Glauber dynamics of the Ising model with mixed couplings in a field on the stack of kagome layers

Every site of the stack of kagome layers (each site has 4 in-plane bonds and 2 interlayer bonds) has a spin + or −. A configuration's weight has a factor 6/5 per in-plane bond with equal spins, 2/3 per interlayer bond with equal spins and 2 per +. At rate 1 each site is redrawn given the rest. Bound the generator's least nonzero decay rate Δ, for all large periodic systems whose sides are multiples of 6 cells.

All bounds and ranges are rounded outwards (lower limits down, upper ones up). The percentage width comes from the printed bounds.

Dobrushin's bound. A one-site difference between two coupled copies heals at rate 1. It spreads to a neighbour no faster than its influence, the total variation by which it changes that neighbour's law. So Δ ≥ 1 − Σ influence. Throughout, outside neighbours are treated as independent, even if shared or adjacent, which only adds cases. A site's law, as one neighbour (the partner) changes, with one row for each value of its odds:
other neighbours | odds +:− without the partner | P(+) if the partner is +, − | influence (decimals rounded up)
in-plane bond (largest only):
in-plane +++, interlayer ++ | 192:125 | 1152/1777, 32/57 | 0.0869
in-plane ++−, interlayer ++ | 16:15 | 32/57, 8/17 | 88/969
in-plane ++−, interlayer +− | 12:5 | 72/97, 2/3 | 22/291
in-plane +−−, interlayer ++ | 20:27 | 8/17, 50/131 | 198/2227
in-plane +−−, interlayer +− | 5:3 | 2/3, 25/43 | 11/129
in-plane −−−, interlayer ++ | 125:243 | 50/131, 625/2083 | 0.0817
in-plane −−−, interlayer +− | 125:108 | 25/43, 625/1273 | 0.0905
in-plane −−−, interlayer −− | 125:48 | 25/33, 625/913 | 200/2739
interlayer bond (largest only):
in-plane ++++, interlayer + | 1728:625 | 1152/1777, 2592/3217 | 0.1575
in-plane +++−, interlayer + | 48:25 | 32/57, 72/97 | 1000/5529
in-plane ++−−, interlayer + | 4:3 | 8/17, 2/3 | 10/51
in-plane ++−−, interlayer − | 3:1 | 2/3, 9/11 | 5/33
in-plane +−−−, interlayer + | 25:27 | 50/131, 25/43 | 1125/5633
in-plane +−−−, interlayer − | 25:12 | 25/43, 25/33 | 250/1419
in-plane −−−−, interlayer + | 625:972 | 625/2083, 625/1273 | 0.1910
in-plane −−−−, interlayer − | 625:432 | 625/1273, 625/913 | 0.1936
With the largest influences rounded up, 1 − (4·88/969 + 2·0.1998) gives Δ ≥ 0.237.

Pairs. Minus the generator is a sum H of projectors hₓ = 1 − (conditional average over site x), which commute unless adjacent, so H² ≥ H + Σ{h,h′} over bonds. Also {h,h′} ≥ −c(h + h′), with c the two sites' maximal correlation given the rest. The largest distinct values:
bond | their odds without each other | joint weights | c²
in-plane | 16:15, 16:15 | [[256,200], [200,225]] | 17600²/(456·425·456·425) = 7744/938961
interlayer | 25:27, 25:27 | [[1250,2025], [2025,1458]] | 2278125²/(3275·3483·3275·3483) = 0.0399
So the largest c on each bond equals the largest influence, and this gains nothing on Dobrushin.

The coefficient of h may depend on the other sites, which h leaves alone. An exact check shows {h,h′} + ah + a′h′ ≥ 0 with these a, listed by the site's odds without its partner, for partner +, −:
interlayer bond: 1728:625 → 0.123, 0.279; 3888:625 → 0.086, 0.197; 48:25 → 0.143, 0.265; 108:25 → 0.104, 0.236; 625:972 → 0.207, 0.182; 625:432 → 0.174, 0.228; 4:3 → 0.155, 0.256; 25:27 → 0.174, 0.224; 25:12 → 0.149, 0.244; 3:1 → 0.128, 0.24
in-plane bond: 192:125 → 0.109, 0.06; 432:125 → 0.079, 0.039; 972:125 → 0.071, 0.01; 16:15 → 0.111, 0.071; 27:5 → 0.066, 0.025; 20:27 → 0.115, 0.073; 125:243 → 0.113, 0.066; 125:108 → 0.105, 0.081; 125:48 → 0.081, 0.056; 12:5 → 0.091, 0.05; 15:4 → 0.075, 0.037; 5:3 → 0.098, 0.067
Over its bonds, a site's a add up, for example, to 2·0.143 + 0.06 + 3·0.111 = 0.679 amid in-plane +++−, interlayer ++; 0.265 + 0.104 + 0.039 + 3·0.091 = 0.681 amid in-plane +++−, interlayer +−; 2·0.155 + 2·0.071 + 2·0.115 = 0.682 amid in-plane ++−−, interlayer ++; 0.256 + 0.128 + 2·0.05 + 2·0.098 = 0.68 amid in-plane ++−−, interlayer +−; 2·0.24 + 2·0.025 + 2·0.075 = 0.68 amid in-plane ++−−, interlayer −−; 2·0.174 + 3·0.073 + 0.113 = 0.68 amid in-plane +−−−, interlayer ++; 0.224 + 0.149 + 0.105 + 3·0.067 = 0.679 amid in-plane +−−−, interlayer +−. The largest possible sum is 0.682, so Δ ≥ 0.318.

Clusters. A semidefinite program shares the products in H² among the bonds and the connected sets of k sites, so that each set's Σb{h,h′} + Σah is ≥ 0 for every boundary. Then Δ ≥ 1 − Σa, summed over the sets that contain a site.
k | shapes | boundary cases | Δ ≥ (each a constant) | Δ ≥ (each a depends on the neighbours) | unknowns in the latter | seconds
2 | 2 | 133 | 0.237 | 0.322 | 44 | 0.1
3 | 4 | 2235 | 0.251 | 0.333 | 241 | 5
Without the positive products of non-neighbours, k = 3 gives 0.328.

Upper bound. Δ ≤ ⟨H²⟩/⟨H⟩ for any test function. Take Σεₓuₓ, with u = 1, −1 on +, − and ε changing sign across interlayer bonds only. With dₓ = hₓuₓ, the ratio is 1 + 2Σ_bonds Re(ε*ε′)⟨dd′⟩/Σ_sites |ε|²⟨d²⟩. Each average lies between its extremes over all boundary conditions of a surrounding patch:
patch | ⟨d²⟩ | ⟨dd′⟩ in-plane | ⟨dd′⟩ interlayer | Δ ≤
12 sites (0.04 s) | 0.666 to 0.926 | −0.0792 to −0.0395 | 0.101 to 0.164 | 0.612
14 sites (0.06 s) | 0.699 to 0.923 | −0.0788 to −0.0427 | 0.105 to 0.163 | 0.588
20 sites (2 s) | 0.722 to 0.918 | −0.0779 to −0.0494 | 0.118 to 0.159 | 0.528
Per cell, the last is 1 + (−12·0.0494 − 6·0.118)/(3·0.918). So 0.333 ≤ Δ ≤ 0.528, a width of 37% of the upper bound.